Testing the harmonic approximation for a quadratic-plus-quartic potential in three dimensions

(a) A particle in three dimensions has H = −∇² + V with V = r⁴/2 + 2r² (ħ²/2m = 1). E₀ is its lowest energy with angular momentum ℓ = 1. Let C be the estimate of E₀ from the harmonic approximation at the minimum of V. Prove or refute the claim E₀ ≥ C.
(b) As in (a), with V = r⁴ + 2r².
(c) As in (a), with V = 4r⁴ + 2r².

Bounds are rounded outwards (lower ones down, upper ones up), and in the proof C is rounded towards E₀. Gaps and percentages come from the rounded numbers as printed.

(a) Writing ψ = rYf(r), with Y a spherical harmonic, makes f a radial function in 5 dimensions, with ∇²f = f″ + 4f′/r and weight r⁴.

V is least at r = 0, where V ≈ 2r², a 5-dimensional oscillator. So C = 5√2 < 7.0711.

For real W(r), integrating ‖f′ + Wf‖² by parts gives H = A†A + U, with A = d/dr + W and U = V + div W − W², where div W = W′ + 4W/r (it is enough to treat f that vanish near r = 0). As A†A ≥ 0, E₀ ≥ inf U, and a number lies under U if the difference can be written with no negative term. With W = ar, U = r⁴/2 + (2 − a²)r² + 5a, and inf U is largest near a = 1.83. For W = 7r/4,
  div W = 35/4 and W² = 49r²/16
  U = r⁴/2 − 17r²/16 + 35/4
  U − 49/6 = r⁴/2 − 17r²/16 + 7/12 = (1/2)(r² − 17/16)² + 29/1536 ≥ 0
so E₀ ≥ 49/6 > 8.1666. That exceeds C, so the claim is true here.

Upper bound. The mean energy of any trial state is at least E₀. The state f = e^(−ar²/2) has ⟨rⁿ⁺²⟩/⟨rⁿ⟩ = (n + 5)/(2a), and kinetic energy 5a/2. So ⟨H⟩ = 5a/2 + 35/(8a²) + 5/a, which has a minimum near a = 1.95, and a = 2 gives E₀ ≤ 5 + 35/32 + 5/2 = 275/32 < 8.5938.

A more flexible state does better. Take f = (1 + r²/2)φ with φ = e^(−5r²/4), so that f′/φ = −5r³/4 − 3r/2. Averaging over the normalized φ², ⟨rⁿ⁺²⟩/⟨rⁿ⟩ = (n + 5)/5, so ⟨r²⟩ = 1, ⟨r⁴⟩ = 7/5, ⟨r⁶⟩ = 63/25 and ⟨r⁸⟩ = 693/125. Then
  norm = ⟨r⁴/4 + r² + 1⟩ = 7/20 + 1 + 1 = 47/20
  kinetic = ⟨25r⁶/16 + 15r⁴/4 + 9r²/4⟩ = 63/16 + 21/4 + 9/4 = 183/16
  potential = ⟨r⁸/8 + r⁶ + 5r⁴/2 + 2r²⟩ = 693/1000 + 63/25 + 7/2 + 2 = 8713/1000
and E₀ ≤ (183/16 + 8713/1000)/(47/20) = 40301/4700 < 8.5747.

So 8.1666 ≤ E₀ ≤ 8.5747, a gap of 4.8% of the height above the bottom of the well. Numerically (uncertified) E₀ ≈ 8.57308. On the same scale the lower bound misses it by 4.7%, and the upper bounds 8.5938 and 8.5747 by 0.24% and 0.019%. C ≈ 7.07107 lies below the numerical E₀ by 18% of that scale.

(b) V is least at r = 0, where V ≈ 2r², a 5-dimensional oscillator. So C = 5√2 < 7.072.

With W = ar, U = r⁴ + (2 − a²)r² + 5a, and inf U is largest near a = 2.10. For W = 2r,
  div W = 10 and W² = 4r²
  U = r⁴ − 2r² + 10
  U − 9 = r⁴ − 2r² + 1 = (r² − 1)² ≥ 0
so E₀ ≥ 9. That exceeds C, so the claim is true here.

Upper bound. The state f = e^(−ar²/2) has ⟨rⁿ⁺²⟩/⟨rⁿ⟩ = (n + 5)/(2a), and kinetic energy 5a/2. So ⟨H⟩ = 5a/2 + 35/(4a²) + 5/a, which has a minimum near a = 2.26, and a = 7/3 gives E₀ ≤ 35/6 + 45/28 + 15/7 = 115/12 < 9.584.

A more flexible state does better. Take f = (1 + 2r²/3)φ with φ = e^(−3r²/2), so that f′/φ = −2r³ − 5r/3. Averaging over the normalized φ², ⟨rⁿ⁺²⟩/⟨rⁿ⟩ = (n + 5)/6, so ⟨r²⟩ = 5/6, ⟨r⁴⟩ = 35/36, ⟨r⁶⟩ = 35/24 and ⟨r⁸⟩ = 385/144. Then
  norm = ⟨4r⁴/9 + 4r²/3 + 1⟩ = 35/81 + 10/9 + 1 = 206/81
  kinetic = ⟨4r⁶ + 20r⁴/3 + 25r²/9⟩ = 35/6 + 175/27 + 125/54 = 395/27
  potential = ⟨4r⁸/9 + 20r⁶/9 + 11r⁴/3 + 2r²⟩ = 385/324 + 175/54 + 385/108 + 5/3 = 1565/162
and E₀ ≤ (395/27 + 1565/162)/(206/81) = 3935/412 < 9.551.

So 9.000 ≤ E₀ ≤ 9.551, a gap of 5.8% of the height above the bottom of the well. Numerically (uncertified) E₀ ≈ 9.5448. On the same scale the lower bound misses it by 5.7%, and the upper bounds 9.584 and 9.551 by 0.41% and 0.065%. C ≈ 7.0711 lies below the numerical E₀ by 26% of that scale.

(c) V is least at r = 0, where V ≈ 2r², a 5-dimensional oscillator. So C = 5√2 < 7.072.

With W = ar, U = 4r⁴ + (2 − a²)r² + 5a, and inf U is largest near a = 2.96. For W = 3r,
  div W = 15 and W² = 9r²
  U = 4r⁴ − 7r² + 15
  U − 95/8 = 4r⁴ − 7r² + 25/8 = 4(r² − 7/8)² + 1/16 ≥ 0
so E₀ ≥ 95/8 = 11.875. That exceeds C, so the claim is true here.

Upper bound. The state f = e^(−ar²/2) has ⟨rⁿ⁺²⟩/⟨rⁿ⟩ = (n + 5)/(2a), and kinetic energy 5a/2. So ⟨H⟩ = 5a/2 + 35/a² + 5/a, which has a minimum near a = 3.26, and a = 10/3 gives E₀ ≤ 25/3 + 63/20 + 3/2 = 779/60 < 12.984.

A more flexible state does better. Take f = (1 + 3r²/2)φ with φ = e^(−9r²/4), so that f′/φ = −27r³/4 − 3r/2. Averaging over the normalized φ², ⟨rⁿ⁺²⟩/⟨rⁿ⟩ = (n + 5)/9, so ⟨r²⟩ = 5/9, ⟨r⁴⟩ = 35/81, ⟨r⁶⟩ = 35/81 and ⟨r⁸⟩ = 385/729. Then
  norm = ⟨9r⁴/4 + 3r² + 1⟩ = 35/36 + 5/3 + 1 = 131/36
  kinetic = ⟨729r⁶/16 + 81r⁴/4 + 9r²/4⟩ = 315/16 + 35/4 + 5/4 = 475/16
  potential = ⟨9r⁸ + 33r⁶/2 + 10r⁴ + 2r²⟩ = 385/81 + 385/54 + 350/81 + 10/9 = 935/54
and E₀ ≤ (475/16 + 935/54)/(131/36) = 155/12 < 12.917.

So 11.875 ≤ E₀ ≤ 12.917, a gap of 8.1% of the height above the bottom of the well. Numerically (uncertified) E₀ ≈ 12.9016. On the same scale the lower bound misses it by 8.0%, and the upper bounds 12.984 and 12.917 by 0.64% and 0.12%. C ≈ 7.0711 lies below the numerical E₀ by 45% of that scale.